Which orbitals give the best lower bound from a few operators: one C–H σ bond and one C–N π bond of oxazole with its C4–H8 bond stretched to 1.75 Å

Oxazole (C₃H₃NO, SMILES c1cocn1, with its heavy atoms numbered from the left), with its C4–H8 bond stretched from 1.07 to 1.75 Å. Bond lengths in Å: C4–N 1.29. We keep 4 electrons in 4 localized RHF/6-31G orbitals, and freeze the other 32. Filled in the mean field: 1 = σ(C4–H8), 2 = π(C4–N). Empty: 3 = σ*(C4–H8), 4 = π*(C4–N).

Let a_p and b_p remove an up and a down electron from orbital p, and E_pq = a_p†a_q + b_p†b_q. Then H = Σ h_pq E_pq + ½ Σ (pq|rs) (E_pq E_rs − δ_qr E_ps) is defined by these rounded integrals, with h_pq = h_qp and (pq|rs) = (qp|rs) = (rs|pq). Any others are set to zero. That can drop small repulsion integrals, apart from their mean field, which we add to h. With that and the rounding, this H is only a model of the active space. Energies are in millihartree.
h11 = −1695, h22 = −1584, h33 = −1318, h44 = −1260, h13 = −197, h24 = −93
(11|11) = 536, (11|22) = 311, (11|33) = 523, (11|44) = 357, (22|22) = 488, (22|33) = 303, (22|44) = 465, (33|33) = 555, (33|44) = 347, (44|44) = 491
(12|12) = 14, (13|13) = 167, (14|14) = 26, (23|23) = 9, (24|24) = 133, (34|34) = 19
(11|13) = 37, (11|24) = 82, (22|13) = 85, (22|24) = −52, (33|13) = −8, (33|24) = 75, (44|13) = 110
(12|14) = 18, (12|23) = 10, (12|34) = 15, (13|24) = 40, (14|23) = 14, (14|34) = 21, (23|34) = 12

E₀ is the lowest energy of this finite-basis H for 4 electrons with total spin 0. ⟨H⟩ is linear in the moments γ_pq = ⟨E_pq⟩ and Γ(pq|rs) = ⟨E_pq E_rs⟩ − δ_qr γ_ps, the spin-free one- and two-electron reduced density matrices (RDMs). As H is real, we can take the state to be real, with γ_pq = γ_qp and Γ(pq|rs) = Γ(rs|pq) = Γ(qp|sr). Minimizing ⟨H⟩ over all values of the moments that meet a chosen set of necessary conditions is a semidefinite program, and gives a lower bound (the variational 2-RDM method, or bootstrap).

Our operators are the excitations E_pq, the triplet excitations M_pq = √6 b_p†a_q, the singlet pairs S_pq = b_q a_p + b_p a_q, the triplet pairs T_pq = √6 a_q a_p, the hole pairs S† and T†, and c_p = √2 a_p and c†. The square roots only clear fractions. Averaging a state over all directions of its spin leaves γ and Γ unchanged, so we always do so, for trial states too. Then γ and Γ determine the averages of our operators' products. Normal ordering gives
⟨E_pq†E_rs⟩ = δ_pr γ_qs + Γ(qp|rs)
⟨M_pq†M_rs⟩ = 3δ_pr γ_qs − Γ(qp|rs) − 2Γ(qs|rp)
⟨S_pq†S_rs⟩ = Γ(pr|qs) + Γ(ps|qr)

The N-representability conditions that we impose are:
- Sum rules, two for the number of electrons and one for the total spin: Σ γ_pp = 4, Σ_r Γ(pq|rr) = 3γ_pq and Σ_r Γ(pr|rq) = 0.
- Box bounds: 0 ≤ γ_pp ≤ 2, 0 ≤ Γ(pp|qq) ≤ 4, and any other γ is within ±1 and Γ within ±2.
- ⟨A†A⟩ ≥ 0 for each single operator A above.
- The square O†O has ⟨O†O⟩ ≥ 0 for every real combination O of the operators in a chosen basis, so that their moment matrix ⟨A†B⟩ is positive semidefinite. It has a block for each type of operator, and the constant 1 counts as type E. Complete blocks give the P (S, T), Q (S†, T†) and G (E, M) conditions.

This H is small enough to diagonalize, so we do that first. To make a trial state, we take the main kets of the exact lowest state, and optimize and round their amplitudes. This trial state, which we don't normalize, gives an upper bound. In its kets, pq creates the singlet pair a_p†b_q† + a_q†b_p†, and pp creates a_p†b_p†.
ψ = 50|11 22⟩ − 11|22 33⟩ − 8|11 44⟩ + 2|12 34⟩ + 2|33 44⟩ − |13 22⟩
Its energy is U ≈ −4378.639, and its correlation energy, counted from its first ket, is 61. The orbitals hold 1.90, 1.94, 0.10 and 0.06 electrons. By the gap we mean U minus the lower bound, and by a gain or loss a rise or fall of the lower bound. We also solve with complete blocks beforehand, and use that bound and E₀ to judge our progress and decide when to stop.

We start with these operators in the basis:
Complete blocks: S†, T†
The bound is then −4518.6.

A complete block is the same condition in any orbitals, but a few operators are not, and nor are the box bounds. We add up to 11 operators in these orbitals, and then start again in atom-centred orbitals that span the same space. To set that budget, we made a first run in each set of orbitals, not shown here. Each could go past 11 operators while its gap was still large, but had to stop once it had 23 or more. They added 11 and 15 respectively. We took the smallest number, but at least 11. At each step we look for single operators or small groups that would rule out the current minimizer, and shortlist them, mainly by cheap estimates that use ψ. We try each candidate by solving again, and keep the one that raises the bound most per operator. Those that we show or work through are picked afterwards: the winner, and a sample that favours large gains and violations. Choices are made before rounding, and ties or very near ties are broken arbitrarily. Gains, losses and computed bounds follow from the rounded gaps, so a very small gain or loss shows as zero. Moments, matrix entries, weights and other diagnostics are each rounded from unrounded values, so they can disagree in the last digits, or show as zero when small. Numbers are computed in floating point unless they are called proved. Proved bounds are rounded outwards, and the windows between them come from the printed numbers, as do percentages. By the minimizer we mean the optimal moments, taken near their analytic centre if they aren't unique.

The dual solution is a certificate: it writes ⟨H⟩ as the bound plus nonnegative terms, such as weighted squares. A term's slack is its value in ψ, so the slacks add up to the gap and show where the bound, or ψ, falls short. In a tight certificate, an operator's square can therefore have a large weight only if the operator nearly annihilates ψ. A certificate's split into squares isn't unique, so squares that we quote in different places can come from different splits. In tables, O combines the new operators, and perhaps some already in the basis, so that its square has a negative average at the minimizer.

Step 1. The gap is 140.0. We try 22 candidates, and show 6.
Terms with most slack, taking at most one from each block: the square of S14† + 0.56 S34† + 0.55 S23† + 0.35 S12† with weight 80 has 50; the square of T12† + 0.28 T34† + 0.28 T14† − 0.24 T23† with weight 42 has 21.
The off-diagonal moments that lower the minimizer's energy most, relative to ψ, are Γ(13|44) = −0.35 (0.00 in ψ; coefficient 220 in ⟨H⟩, counting every term with this moment), γ13 = 0.10 (−0.03 in ψ; coefficient −394 in ⟨H⟩), Γ(13|24) = −0.67 (−0.08 in ψ; coefficient 80 in ⟨H⟩) and Γ(24|33) = −0.29 (0.00 in ψ; coefficient 150 in ⟨H⟩).
add | O | ⟨O†O⟩ | in ψ | gain
E34, E43 | E34 + E43 | −3.2 | 0.16 | 22.4
M14, M34 | M14 − M34 | −1.8 | 0.16 | 33.3
M34, M43 | M34 − M43 | −10 | 0.4 | 24.4
S11, S33 | S33 + 0.2 S11 | −0.18 | 0.002 | 6.4
S13, S33 | S13 − S33 | −1.2 | 0.16 | 35.2
S33, S44 | S33 + S44 | −6.7 | 0.29 | 24.4
We keep S13 and S33. The new certificate has S33 in the square of S13 − 0.78 S33, with weight 55.

Step 2. The gap is 104.8. We try 22 candidates.
Slack in each block or other part of the certificate, leaving out any that rounds to zero: single operators 8, S 5, S† 64, T† 28.
Off the diagonal, the energy is lowered most by Γ(13|24) = −0.95 (−0.08 in ψ; coefficient 80 in ⟨H⟩), Γ(34|34) = −1.78 (0.00 in ψ; coefficient 19 in ⟨H⟩), Γ(24|33) = −0.20 (0.00 in ψ; coefficient 150 in ⟨H⟩) and γ24 = 0.15 (0.00 in ψ; coefficient −186 in ⟨H⟩).
As a check, we then solve for each operator not yet in block S, with these gains: S11 → 10.4; S12 → 0.0; S14 → 0.0; S22 → 5.1; S23 → 0.0; S24 → 2.5; S34 → 0.0; S44 → 19.9.
The best of these is also the best of our candidates. We keep S44, which takes a singlet pair from π*(C4–N). Since S44 takes an electron from the nearly empty π*(C4–N), it nearly annihilates ψ, and its square averages to only 0.10 there. The new certificate has S44 in the square of S13 + 0.39 S44 + 0.26 S33, with weight 26, and its cross terms with S44 supply 10 of the coefficient 19 of Γ(34|34) in ⟨H⟩.

Step 3. The gap is 84.9. We try 22 candidates, and show 10.
Terms with most slack: the square of S23† + 0.61 S12† + 0.56 S14† + 0.53 S34† with weight 60 has 30; the square of T12† + 0.29 T34† + 0.15 T14† − 0.05 T23† with weight 44 has 21.
(a) The minimizer has Γ(33|44) = 0.32 (0.01 in ψ) and Γ(13|44) = −0.15 (0.00 in ψ; coefficient 220 in ⟨H⟩). For A = M34 and B = M14,
⟨A†A⟩ = 3γ44 − 2Γ(33|44) − Γ(34|43) = 0
⟨A†B⟩ = −2Γ(13|44) − Γ(14|43) = 0.30, ⟨B†B⟩ = 3γ44 − 2Γ(11|44) − Γ(14|41) = 0.38
So O = A − 0.6B has ⟨O†O⟩ = −0.22, against 0.15 in ψ.
Adding M14 and M34 gains 4.6.
(b) The minimizer has Γ(24|44) = 0.26 (0.00 in ψ; coefficient 0 in ⟨H⟩), Γ(22|44) = 0, Γ(24|42) = 0 and Γ(44|44) = 0.13. For O = S24 − 0.8 S44,
⟨O†O⟩ = [Γ(22|44) + Γ(24|42)] + 1.28Γ(44|44) − 3.2Γ(24|44) = 0.00 + 0.17 − 0.83 = −0.66, against 0.067 in ψ.
Adding S24 gains 16.0.
(c) The minimizer has Γ(33|33) = 0.03 (0.09 in ψ), Γ(13|13) = −0.52 (−0.42 in ψ; coefficient 167 in ⟨H⟩) and Γ(11|11) = 1.84. For O = S33 + 0.3 S11,
⟨O†O⟩ = 2Γ(33|33) + 0.18Γ(11|11) + 1.2Γ(13|13) = 0.06 + 0.33 − 0.62 = −0.23, against 0.024 in ψ.
Adding S11 gains 14.1.
Gains from other candidates: E13, E24 and E31 → 22.5; E13 and E42 → 9.1; E23 and E43 → 4.8; E24 and E31 → 9.3; E33 and E44 → 3.0; M23 and M43 → 14.8; S22 → 0.9.
We keep S24, which takes a singlet pair from π(C4–N) and π*(C4–N). Since S24 takes an electron from the nearly empty π*(C4–N), it nearly annihilates ψ, and its square averages to only 0.0030 there. The new certificate has S24 in the square of S24 − 0.59 S13 − 0.37 S44 + 0.03 S33, with weight 67, and its cross terms with S24 supply 8.7 of the coefficient 24 of Γ(23|43) in ⟨H⟩.

Steps 4 to 7, showing only what we keep:
step | gap | add | O | ⟨O†O⟩ | in ψ | gain
4 | 68.9 | S22 | S24 − S44 − 0.4 S22 | −0.35 | 0.22 | 9.4
5 | 59.5 | E13, E24, E31, E42 | E13 + E24 + 0.6 E31 + 0.5 E42 | −1.8 | 0.41 | 36.0
6 | 23.53 | S11 | S33 − 0.8 S13 + 0.3 S11 | −0.41 | 0.036 | 11.21
7 | 12.32 | E44 | E13 + 0.4 E44 + 0.2 E31 | −0.025 | 0.022 | 1.38

With 11 operators added, the bound is −4389.58 and the gap is 10.94.

The sum-of-squares certificate for the conditions that we chose, rounded to rational numbers and verified in exact arithmetic, proves E₀ ≥ −4389.58. These are some of its main squares:
weight | operator | slack
145 | E13 + 0.22 E31 + 0.15 E24 + 0.1 E42 + … | 0.8
88 | S22† − 0.69 S24† + 0.17 S44† + 0.04 S13† + … | 0.2
75 | S11† − 0.42 S13† + 0.23 S33† + 0.15 S24† + … | 0.6
To see why E13 and E31 go together, note that E13|22 33⟩ = E31|11 22⟩. These kets have amplitudes −11 and 50 in ψ, so they cancel in E13 + 0.22 E31. Its square averages to 0.0047 in ψ, against 0.10 for E13 alone.
Note that S22†|11 44⟩ = S44†|11 22⟩. These kets have amplitudes −8 and 50 in ψ, so they cancel in S22† + 0.16 S44†. Its square averages to 0.0002 in ψ, against 0.10 for S22† alone.
Note that S11†|22 33⟩ = S33†|11 22⟩. These kets have amplitudes −11 and 50 in ψ, so they cancel in S11† + 0.22 S33†. Its square averages to 0.0001 in ψ, against 0.18 for S11† alone.

With the trial state, we have proved −4389.58 ≤ E₀ ≤ −4378.63, a window of 10.95, or 18% of ψ's correlation energy. Our earlier diagonalization gave E₀ ≈ −4379.58, so the lower bound is off by 10.00 and the upper by 0.95.

Now take atom-centred orbitals. In terms of the first set of orbitals χ, they are:
1 = sp(C4→H8) ≈ 0.76χ1 + 0.65χ3
2 = s(H8) ≈ 0.65χ1 − 0.76χ3
3 = p(C4) ≈ 0.63χ2 + 0.77χ4
4 = p(N) ≈ 0.77χ2 − 0.63χ4
The integrals are rounded afresh, so E₀ may change a little:
h11 = −1730, h22 = −1284, h33 = −1483, h44 = −1363, h12 = −155, h34 = −175
(11|11) = 732, (11|22) = 364, (11|33) = 549, (11|44) = 304, (22|22) = 677, (22|33) = 271, (22|44) = 193, (33|33) = 566, (33|44) = 339, (44|44) = 665
(12|12) = 8, (13|13) = 64, (14|14) = 2, (34|34) = 6
(11|12) = −9, (11|34) = −11, (22|12) = −5, (22|34) = −3, (33|12) = −13, (33|34) = −6, (44|12) = −8, (44|34) = −5
(13|14) = −4

As before, we first diagonalize H, solve with complete blocks, and make a trial state:
ψ = 50|12 34⟩ + 42|12 44⟩ + 36|11 44⟩ + 35|11 34⟩ + 27|12 33⟩ + 26|22 34⟩ + 20|22 44⟩ + 18|11 33⟩ + 17|22 33⟩ + 5|13 24⟩
Its energy is U ≈ −4380.120, and its correlation energy, counted from the determinant of its most occupied natural orbitals, is 62. The orbitals hold 1.10, 0.90, 0.84 and 1.16 electrons.

With the same starting basis, the bound is −4624.3.

Step 1. The gap is 244.2. We try 22 candidates, and show 11.
Slack by part: box bounds 10, single operators 109, S† 107, T† 18.
Terms with most slack: the square of M14 with weight 42 has 61; the square of S22† + 0.42 S44† + 0.15 S33† − 0.11 S34† + … with weight 46 has 59.
(a) The minimizer has Γ(34|44) = 0.97 (0.57 in ψ; coefficient −10 in ⟨H⟩), Γ(34|43) = 0.07 (0.63 in ψ; coefficient 6 in ⟨H⟩), Γ(44|44) = 0.02 (0.52 in ψ), γ33 = 1.00, γ34 = 0.99 and γ44 = 1.00. For O = E43 − E44,
⟨O†O⟩ = [γ33 + Γ(34|43)] + [γ44 + Γ(44|44)] − 2[γ34 + Γ(34|44)] = 1.07 + 1.02 − 3.92 = −1.83, against 0.14 in ψ.
Adding E43 and E44 gains 100.1.
(b) The minimizer has Γ(12|22) = 0.96 (0.37 in ψ; coefficient −10 in ⟨H⟩), Γ(11|12) = 0.91 (0.53 in ψ; coefficient −18 in ⟨H⟩), Γ(11|22) = 0.07 (0.70 in ψ), Γ(11|11) = 0.10, Γ(12|12) = 0.03, Γ(12|21) = 0.07 and Γ(22|22) = 0. For O = S12 − 0.8 S22 − 0.7 S11,
⟨O†O⟩ = [Γ(11|22) + Γ(12|21)] + 1.28Γ(22|22) + 0.98Γ(11|11) − 3.2Γ(12|22) − 2.8Γ(11|12) + 2.24Γ(12|12) = 0.14 + 0.00 + 0.10 − 3.07 − 2.55 + 0.07 = −5.31, against less than 0.01 in ψ.
Adding S11, S12 and S22 gains 149.8.
(c) The minimizer has Γ(33|44) = 0.07 (0.64 in ψ). For O = S34 − S44,
⟨O†O⟩ = [Γ(33|44) + Γ(34|43)] + 2Γ(44|44) − 4Γ(34|44) = 0.14 + 0.04 − 3.88 = −3.70, against 0.02 in ψ.
Adding S34 and S44 gains 124.2.
Gains from other candidates: E12, E21 and E22 → 111.8; M13 and M14 → 71.9; M14, M23 and M24 → 135.1; M23 and M24 → 134.2; M32 and M41 → 89.0; M41 and M42 → 121.6; S12 and S22 → 136.7; S33, S34 and S44 → 135.9.
We keep S12 and S22. Note that S22|22 34⟩ = S12|12 34⟩. These kets have amplitudes 26 and 50 in ψ, so they cancel in S22 − 0.52 S12. Its square averages to 0.0031 in ψ, against 0.40 for S22 alone. The new certificate has S12 in the square of S22 − 0.73 S12, with weight 68.

Step 2. The gap is 107.5. We try 22 candidates, and show 9.
(a) The minimizer has Γ(44|44) = 0 (0.52 in ψ) and Γ(11|44) = 1.67 (1.30 in ψ). For A = E44, B = E11 and C = E43,
⟨A†A⟩ = γ44 + Γ(44|44) = 0.96
⟨A†B⟩ = Γ(11|44) = 1.67, ⟨B†B⟩ = γ11 + Γ(11|11) = 1.01
⟨A†C⟩ = γ34 + Γ(34|44) = 1.54, ⟨B†C⟩ = Γ(11|34) = 0.76, ⟨C†C⟩ = γ33 + Γ(34|43) = 1.58
So O = A − 0.7B − 0.4C has ⟨O†O⟩ = −1.4, against 0.20 in ψ.
Adding E11, E43 and E44 gains 37.4.
(b) The minimizer has Γ(13|23) = 0.56 (0.00 in ψ; coefficient 0 in ⟨H⟩), Γ(23|23) = −0.35 (0.00 in ψ; coefficient 0 in ⟨H⟩), Γ(11|22) = 0.65, Γ(12|21) = 0.63, Γ(12|22) = 0.47, Γ(22|22) = 0.34 and Γ(33|33) = 0.54. For O = S22 − 0.9 S12 + 0.9 S33,
⟨O†O⟩ = 2Γ(22|22) + 0.81[Γ(11|22) + Γ(12|21)] + 1.62Γ(33|33) − 3.6Γ(12|22) + 3.6Γ(23|23) − 3.24Γ(13|23) = 0.68 + 1.04 + 0.87 − 1.69 − 1.26 − 1.81 = −2.17, against 0.52 in ψ.
Adding S33 gains 11.3.
Gains from other candidates: M13, M14 and M32 → 28.3; M14, M23 and M32 → 27.0; M14 and M32 → 10.1; S11, S33 and S34 → 34.9; S11 and S34 → 32.8; S34 → 10.6; S34 and S44 → 47.0.
We keep S34 and S44. The operator S34 − 0.8 S44 takes an electron from the antibonding combination of p(C4) and p(N), φ3 − 0.8φ4 (where φ_p is orbital p), which holds only 0.06 electrons. So its square averages to only 0.10 in ψ, against 1.3 for S34 alone. The new certificate has S34 in the square of S44 − 0.74 S34 + 0.12 S22 − 0.1 S12, with weight 38.

Step 3. The gap is 60.5. We try 22 candidates, and show 10.
Terms with most slack: the square of T24† + 0.61 T13† + 0.48 T14† + 0.46 T23† with weight 30 has 19; the square of S11† + 0.76 S44† + 0.66 S33† + 0.63 S34† + … with weight 42 has 10.
(a) The minimizer has Γ(11|44) = 1.66 (1.30 in ψ). For A = E44, B = E11 and C = E43,
⟨A†A⟩ = γ44 + Γ(44|44) = 1.52
⟨A†B⟩ = Γ(11|44) = 1.66, ⟨B†B⟩ = γ11 + Γ(11|11) = 1.47
⟨A†C⟩ = γ34 + Γ(34|44) = 1.41, ⟨B†C⟩ = Γ(11|34) = 0.92, ⟨C†C⟩ = γ33 + Γ(34|43) = 1.61
So O = A − 0.8B − 0.4C has ⟨O†O⟩ = −0.48, against 0.25 in ψ.
Adding E11, E43 and E44 gains 13.9.
(b) The minimizer has Γ(11|44) = 1.66 (1.30 in ψ), γ11 = 1.08, γ44 = 1.13, Γ(11|11) = 0.39 and Γ(44|44) = 0.40. For O = E11 − E44,
⟨O†O⟩ = [γ11 + Γ(11|11)] + [γ44 + Γ(44|44)] − 2Γ(11|44) = 1.47 + 1.53 − 3.32 = −0.32, against 0.58 in ψ.
Adding E11 and E44 gains 3.5.
Gains from other candidates: E13 and E14 → 0.8; E13, E31 and E32 → 2.0; E22, E33 and E43 → 10.7; M11 and M12 → 0.4; M11 and M22 → 0.6; S11 → 4.1; S11 and S33 → 6.8; S33 → 2.9.
We keep E11, E43 and E44. The operator E44 − 1.2 E43 takes an electron from the antibonding combination of p(N) and p(C4), φ4 − 1.2φ3, which holds only 0.06 electrons. So its square averages to only 0.19 in ψ, against 1.7 for E44 alone. The new certificate has E44 in the square of E44 − 0.58 E11 − 0.51 E43, with weight 59, and its cross terms with E44 supply −60 of the coefficient −350 of γ34 in ⟨H⟩.

Step 4. The gap is 46.6. We try 22 candidates, and show 6.
Off the diagonal, the energy is lowered most by Γ(13|13) = −0.27 (0.00 in ψ; coefficient 64 in ⟨H⟩), Γ(12|33) = 0.89 (0.76 in ψ; coefficient −26 in ⟨H⟩) and Γ(13|14) = 0.23 (0.00 in ψ; coefficient −8 in ⟨H⟩).
add | O | ⟨O†O⟩ | in ψ | gain
E13, E14 | E14 − 0.8 E13 | −0.39 | 0.14 | 5.3
E33 | E44 − 0.5 E11 − 0.5 E43 − 0.4 E33 | −0.14 | 0.29 | 6.8
M11, M22 | M11 + 0.9 M22 | −0.84 | 0.048 | 12.6
M12, M33, M34 | M34 − 0.9 M33 − 0.6 M12 | −1.7 | 0.33 | 9.2
M33, M34 | M34 − 0.9 M33 | −1.0 | 0.03 | 8.9
S11 | S22 − 0.9 S11 − 0.9 S44 + 0.7 S34 | −0.74 | 0.063 | 9.2
We keep S11, which takes a singlet pair from sp(C4→H8). Note that S22|22 34⟩ = S11|11 34⟩. These kets have amplitudes 26 and 35 in ψ, so they cancel in S22 − 0.74 S11. Its square averages to 0.011 in ψ, against 0.40 for S22 alone. The new certificate has S11 in the square of S22 − 0.45 S11 − 0.28 S44 − 0.2 S12 + …, with weight 63.

Step 5. The gap is 37.4. We try 22 candidates, and show 9.
Terms with most slack: the square of S13† + 0.69 S23† − 0.57 S14† − 0.47 S24† with weight 47 has 9; the square of T24† + 0.6 T23† − 0.05 T13† + … with weight 30 has 7.
(a) The minimizer has Γ(23|23) = −0.13 (0.00 in ψ; coefficient 0 in ⟨H⟩), Γ(13|23) = 0.19 (0.00 in ψ; coefficient 0 in ⟨H⟩), Γ(33|33) = 0.11 (0.21 in ψ), Γ(11|22) = 0.89, Γ(12|21) = 0.71, Γ(12|22) = 0.37 and Γ(22|22) = 0.19. For O = S22 + S33 − 0.6 S12,
⟨O†O⟩ = 2Γ(22|22) + 2Γ(33|33) + 0.36[Γ(11|22) + Γ(12|21)] + 4Γ(23|23) − 2.4Γ(12|22) − 2.4Γ(13|23) = 0.38 + 0.22 + 0.58 − 0.52 − 0.89 − 0.46 = −0.69, against 0.42 in ψ.
Adding S33 gains 6.3.
(b) The minimizer has Γ(33|44) = 0.78 (0.64 in ψ), Γ(34|43) = 0.78 (0.63 in ψ; coefficient 6 in ⟨H⟩), Γ(34|44) = 0.53 (0.57 in ψ; coefficient −10 in ⟨H⟩), γ33 = 0.81, γ34 = 0.91, γ44 = 1.13 and Γ(44|44) = 0.44. For O = M43 − 0.5 M44,
⟨O†O⟩ = [3γ33 − 2Γ(33|44) − Γ(34|43)] + 0.25[3γ44 − 3Γ(44|44)] − [3γ34 − 3Γ(34|44)] = 0.09 + 0.52 − 1.14 = −0.53, against 0.021 in ψ.
Adding M43 and M44 gains 7.5.
(c) The minimizer has γ11 = 1.13, γ22 = 0.93 and Γ(12|12) = 0.28. For O = M12 + 0.7 M21,
⟨O†O⟩ = [3γ22 − 2Γ(11|22) − Γ(12|21)] + 0.49[3γ11 − 2Γ(11|22) − Γ(12|21)] − 4.2Γ(12|12) = 0.30 + 0.44 − 1.18 = −0.44, against 0.026 in ψ.
Adding M12 and M21 gains 5.7.
Gains from other candidates: E13 and E14 → 2.6; E33 → 5.0; E34 → 1.2; M11 and M22 → 5.3; M33 and M34 → 2.4; M33, M43 and M44 → 10.5.
We keep S33, which takes a singlet pair from p(C4).

Step 6. The gap is 31.1. We try 22 candidates, and show 10.
Slack by part: single operators 0.2, E 8.7, S 1.7, S† 15.6, T† 4.9.
Off the diagonal, the energy is lowered most by Γ(13|13) = −0.08 (0.00 in ψ; coefficient 64 in ⟨H⟩) and Γ(12|33) = 0.87 (0.76 in ψ; coefficient −26 in ⟨H⟩).
add | O | ⟨O†O⟩ | in ψ | gain
E33 | E44 − 0.5 E43 − 0.4 E11 − 0.3 E33 | −0.061 | 0.19 | 3.3
E33, E34 | E11 − E44 + 0.8 E33 − 0.8 E34 | −0.48 | 0.44 | 16.2
E34 | E44 − 0.8 E11 − 0.4 E43 + 0.2 E34 | −0.056 | 0.17 | 2.8
M11, M12 | M12 − 0.5 M11 | −0.44 | 0.017 | 6.7
M12, M21 | M12 + 0.7 M21 | −0.36 | 0.026 | 4.6
M12, M22 | M12 + 0.5 M22 | −0.19 | 0.017 | 4.3
M33, M34 | M34 − 0.8 M33 | −0.63 | 0.043 | 6.3
M33, M44 | M33 + M44 | −0.64 | 0.030 | 7.2
M34, M43 | M43 + 0.7 M34 | −0.42 | 0.033 | 5.6
S13, S14 | S13 − 0.7 S14 | −0.35 | 0.038 | 2.5
We keep E33 and E34. The operator E34 − 1.2 E33 takes an electron from the antibonding combination of p(N) and p(C4), φ4 − 1.2φ3, which holds only 0.06 electrons. So its square averages to only 0.20 in ψ, against 1.8 for E34 alone. The new certificate has E34 in the square of E44 − 0.69 E43 − 0.64 E33 + 0.44 E34 + …, with weight 92, and its cross terms with E34 supply −53 of the coefficient −350 of γ34 in ⟨H⟩.

With 11 operators added, the bound is −4394.98 and the gap is 14.86.

The sum-of-squares certificate for the conditions that we chose, rounded to rational numbers and verified in exact arithmetic, proves E₀ ≥ −4394.99. These are some of its main squares:
weight | operator | slack
92 | E44 − 0.69 E43 − 0.64 E33 + 0.44 E34 + … | 1.3
85 | S22† + 0.83 S12† + 0.23 S11† + 0.05 S44† + … | 1.1
66 | S44† + 0.74 S34† + 0.24 S33† − 0.07 S11† + … | 0.2

With the trial state, we have proved −4394.99 ≤ E₀ ≤ −4380.12, a window of 14.87, or 24% of ψ's correlation energy. Our earlier diagonalization gave E₀ ≈ −4380.46, so the lower bound is off by 14.53 and the upper by 0.34.

Each set of orbitals has its own trial state, and complete blocks would leave them gaps of 3.76 and 3.08. So to compare them, we give how far each gap is above that:
operators added, at most | localized orbitals | atom-centred orbitals
0 | 136.2 | 241.1
2 | 101.0 | 104.4
4 | 65.1 | 57.4
7 | 55.7 | 43.5
9 | 19.77 | 28.0
11 | 7.18 | 11.78